Levels of a spiked oscillator in two dimensions, bounded by its classical partition function

In the continuum in two dimensions, H = −∇² + V(r) (ħ = 1, mass ½), with V(r) = r² + 0.1/r^(3/2). Bound the lowest level E for |m| = 0, 1, 2, 5, 7, 8 and 10, from integrals of the Boltzmann factor e^(−tV). Errors, in brackets, are relative to the kinetic energy.

Bounds are rounded outwards (lower ones down, upper ones up). Errors come from the printed numbers, unless stated otherwise.

Dividing out r^|m| makes each of these levels a ground state in D = 2 + 2|m| dimensions. There the classical partition function is Z = cJ/t^(D/2), with J = ∫r^(D−1) e^(−tV) dr and c = 2^(1−D)/Γ(D/2). Golden–Thompson gives e^(−tE) ≤ Z for every t (Symanzik's bound). One can instead bound the kinetic energy by the density's entropy (log-Sobolev), and then use Gibbs' variational principle. That raises the bound to E ≥ (D ln(e/2) − ln Z)/t, which is exact for an oscillator. For comparison, Hardy's inequality gives E ≥ min[V + 0.25(D − 2)²/r²]. From above, ψ = e^(−tV/2) has the energy ⟨V⟩ + 0.25t²⟨V′²⟩, where V′ = 2r − 0.15/r^(5/2). Integrals are enclosed in interval arithmetic, and errors are measured from the middle of a validated node count's interval.

For m = 0, D = 2, c = 1/2 and 2.3185 < E < 2.3186, with a kinetic energy near 0.913.
- Symanzik, at t = 1.5: J ≈ 0.2291 and ln Z ≈ −2.572, so E ≥ 1.714 (66%).
- Log-Sobolev, at t = 1.1: J ≈ 0.35700, so tE is at least about 0.6137 + 1.8185, and E ≥ 2.211 (12%). Numerically, Gibbs' step causes 80% of the unrounded error.
- The trial state, at t = 0.72: ⟨V⟩ ≈ 1.6581 and ⟨V′²⟩ ≈ 9.72222, so E ≤ 2.919 (66%).

The log-Sobolev bound in the other sectors:
|m| | c | t | J | ln Z | lower
1 | 1/8 | 1.02 | 0.439107 | −2.94206 | 4.0877 (0.10%)
2 | 1/64 | 1.007 | 0.9252616 | −4.257489 | 6.05621 (0.0081%)
5 | 1/245760 | 1.002 | 57.567890 | −8.3711338 | 12.029309 (0.00018%)
7 | 1/165150720 | 1.001 | 2443.23110 | −11.12928841 | 16.0229106 (0.000043%)
8 | 1/5284823040 | 1.0009 | 19585.9512 | −12.51363352 | 18.0207655 (0.000025%)
10 | 1/7610145177600 | 1.0006 | 1770978.106 | −15.280058831 | 22.01761029 (8.7×10⁻⁶%)

The other two lower bounds, the trial state's upper bound, and the true level with its uncertified kinetic energy:
|m| | Hardy | Symanzik | trial state | E between | ⟨T⟩
1 | 2.09 (102%) | 3.05 (53%) | 4.119 (1.5%) | 4.08975 and 4.08976 | 1.97
2 | 4.05 (67%) | 4.48 (53%) | 6.0588 (0.079%) | 6.056451 and 6.056452 | 2.98
5 | 10.02 (34%) | 8.86 (53%) | 12.029370 (0.00084%) | 12.0293199 and 12.0293200 | 5.99
7 | 14.02 (25%) | 11.79 (53%) | 16.022928 (0.00017%) | 16.02291403 and 16.02291404 | 7.99
8 | 16.02 (22%) | 13.26 (53%) | 18.0207762 (0.000094%) | 18.02076772 and 18.02076773 | 8.99
10 | 20.0 (18%) | 16.2 (53%) | 22.0176149 (0.000033%) | 22.0176112 and 22.0176113 | 11.0

Hardy beats Symanzik for |m| = 5, 7, 8 and 10, but never beats log-Sobolev here.